A sum of squares for two coupled anharmonic coordinates

(a) A particle in two dimensions has H = −∇² + V with V = 2x⁴ + 2x²y² + 9y⁴ − 2x²y (ħ²/2m = 1). E₀ is its lowest energy. Enclose E₀ between a sum of squares and a Gaussian.
(b) As in (a), with V = 2x⁴ + 2x²y² + 9y⁴ − 4x²y.
(c) As in (a), with V = 2x⁴ + 2x²y² + 9y⁴ − 9x²y.

Bounds are rounded outwards (lower ones down, upper ones up). Gaps and percentages come from the rounded numbers as printed.

(a) For any real vector field W, H = ΣAᵢ†Aᵢ + U with Aᵢ = ∂ᵢ + Wᵢ and U = V + div W − |W|². So E₀ ≥ min U.

W = (3x/2, 3y/2) has div W = 3 and |W|² = 9x²/4 + 9y²/4, so
  U = 2x⁴ + 2x²y² + 9y⁴ − 2x²y − 9x²/4 − 9y²/4 + 3
    = 2(x² + y²/2 − y/2 − 9/16)² + (17/2)(y² + y/17 − 25/136)² + (25/17)(y − 8/25)² + 3087/1600
and E₀ ≥ 3087/1600 > 1.92.

W = (x, 2y) has div W = 3 and |W|² = x² + 4y², so
  U = 2x⁴ + 2x²y² + 9y⁴ − 2x²y − x² − 4y² + 3
    = 2(x² + y²/4 − 1/2)² + (71/8)(y² − 14/71)² + (xy − x)² + 153/71
and E₀ ≥ 153/71 > 2.15.

W = (3x/2, 2y − 1/4) has div W = 7/2 and |W|² = 9x²/4 + 4y² − y + 1/16, so
  U = 2x⁴ + 2x²y² + 9y⁴ − 2x²y − 9x²/4 − 4y² + y + 55/16
    = 2(x² + y²/2 − y/2 − 9/16)² + (17/2)(y² + y/17 − 31/136)² + (8/17)(y + 7/64)² + 1207/512
and E₀ ≥ 1207/512 > 2.35.

W = (4x/3, 7y/3 − x²/3) has div W = 11/3 and |W|² = x⁴/9 − 14x²y/9 + 16x²/9 + 49y²/9, so
  U = 17x⁴/9 + 2x²y² + 9y⁴ − 4x²y/9 − 16x²/9 − 49y²/9 + 11/3
    = (17/9)(x² + 9y²/17 − 2y/17 − 8/17)² + (144/17)(y² + y/72 − 185/648)² + (11/36)(y − 23/99)² + 20380/8019
and E₀ ≥ 20380/8019 > 2.54.

Upper bound. Let ψ² be Gaussian with variances (α, β) and mean (0, y₀), so that its kinetic energy is 1/(4α) + 1/(4β). Here ⟨V⟩ = 6α² + 2y₀²α + 2αβ + 9y₀⁴ + 54y₀²β + 27β² − 2y₀α. With α = 1/4, β = 1/6 and y₀ = 1/30, E₀ ≤ (1 + 3/2) + (3/8 + 151/1800 + 68401/90000 − 1/60) < 3.71.

So 2.54 ≤ E₀ ≤ 3.71, a gap of 32% of the zero-point energy (3.63). Numerically (uncertified) E₀ ≈ 3.623. On the same scale the lower bounds 1.92, 2.15, 2.35 and 2.54 miss it by 47%, 41%, 35% and 30%, and the upper by 2.4%.

(b) W = (x, y) has div W = 2 and |W|² = x² + y², so
  U = 2x⁴ + 2x²y² + 9y⁴ − 4x²y − x² − y² + 2
    = 2(x² − y/2 − 3/8)² + 9(y² − 1/6)² + 2(xy − x/2)² + (3/2)(y − 1/4)² + 11/8
and E₀ ≥ 11/8 > 1.37.

W = (x, 2y) has div W = 3 and |W|² = x² + 4y², so
  U = 2x⁴ + 2x²y² + 9y⁴ − 4x²y − x² − 4y² + 3
    = 2(x² − y/2 − 3/8)² + 9(y² − 5/18)² + 2(xy − x/2)² + (1/2)(y − 3/4)² + 251/144
and E₀ ≥ 251/144 > 1.74.

W = (4x/3, 2y − 1/3) has div W = 10/3 and |W|² = 16x²/9 + 4y² − 4y/3 + 1/9, so
  U = 2x⁴ + 2x²y² + 9y⁴ − 4x²y − 16x²/9 − 4y² + 4y/3 + 29/9
    = 2(x² + y²/4 − 3y/4 − 19/36)² + (71/8)(y² + 3y/71 − 173/639)² + (xy − x/2)² + x²/12 + (41/213)(y − 5/41)² + 2227/1107
and E₀ ≥ 2227/1107 > 2.01.

W = (4x/3, 7y/3 − 5x²/6) has div W = 11/3 and |W|² = 25x⁴/36 − 35x²y/9 + 16x²/9 + 49y²/9, so
  U = 47x⁴/36 + 2x²y² + 9y⁴ − x²y/9 − 16x²/9 − 49y²/9 + 11/3
    = (47/36)(x² + 36y²/47 − 2y/47 − 32/47)² + (387/47)(y² + 2y/387 − 934/3483)² + (128/387)(y − 23/288)² + 14389/5832
and E₀ ≥ 14389/5832 > 2.46.

Upper bound. Here ⟨V⟩ = 6α² + 2y₀²α + 2αβ + 9y₀⁴ + 54y₀²β + 27β² − 4y₀α. With α = 1/3, β = 1/6 and y₀ = 1/15, E₀ ≤ (3/4 + 3/2) + (2/3 + 77/675 + 17779/22500 − 4/45) = 62978/16875 < 3.74.

So 2.46 ≤ E₀ ≤ 3.74, a gap of 35% of the zero-point energy (3.64). Numerically (uncertified) E₀ ≈ 3.578. On the same scale the lower bounds 1.37, 1.74, 2.01 and 2.46 miss it by 61%, 50%, 43% and 31%, and the upper by 4.5%.

(c) W = (x, y) has div W = 2 and |W|² = x² + y², so
  U = 2x⁴ + 2x²y² + 9y⁴ − 9x²y − x² − y² + 2
    = 2(x² − 7y²/8 − y/4 − 1)² + (239/32)(y² − 14y/239 − 88/239)² + (11/2)(xy − 8x/11)² + x²/11 + (203/239)(y − 158/203)² − 310/203
and E₀ ≥ −310/203 > −1.53.

W = (0, y) has div W = 1 and |W|² = y², so
  U = 2x⁴ + 2x²y² + 9y⁴ − 9x²y − y² + 1
    = 2(x² − 3y²/4 − 3y/4 − 1/2)² + (63/8)(y² − y/7 − 22/63)² + 5(xy − 3x/5)² + x²/5 + (12/7)(y − 2/3)² − 11/9
and E₀ ≥ −11/9 > −1.23.

W = (x/2, 2y − 1/2) has div W = 5/2 and |W|² = x²/4 + 4y² − 2y + 1/4, so
  U = 2x⁴ + 2x²y² + 9y⁴ − 9x²y − x²/4 − 4y² + 2y + 9/4
    = 2(x² − 5y²/8 − 3y/4 − 9/16)² + (263/32)(y² − 30y/263 − 221/526)² + (9/2)(xy − 2x/3)² + (141/526)(y − 125/141)² − 25/564
and E₀ ≥ −25/564 > −0.05.

W = (2x/3, 3y − 4x²/3) has div W = 11/3 and |W|² = 16x⁴/9 − 8x²y + 4x²/9 + 9y², so
  U = 2x⁴/9 + 2x²y² + 9y⁴ − x²y − 4x²/9 − 9y² + 11/3
    = (2/9)(x² + 27y²/8 − 17/8)² + (207/32)(y² − 31/69)² + (1/2)(xy − x)² + 281/207
and E₀ ≥ 281/207 > 1.35.

Upper bound. Here ⟨V⟩ = 6α² + 2y₀²α + 2αβ + 9y₀⁴ + 54y₀²β + 27β² − 9y₀α. With α = 1/3, β = 1/6 and y₀ = 1/6, E₀ ≤ (3/4 + 3/2) + (2/3 + 7/54 + 145/144 − 1/2) = 1535/432 < 3.56.

So 1.35 ≤ E₀ ≤ 3.56, a gap of 46% of the zero-point energy (4.83). Numerically (uncertified) E₀ ≈ 3.263. On the same scale the lower bounds −1.53, −1.23, −0.05 and 1.35 miss it by 99%, 93%, 69% and 40%, and the upper by 6.1%.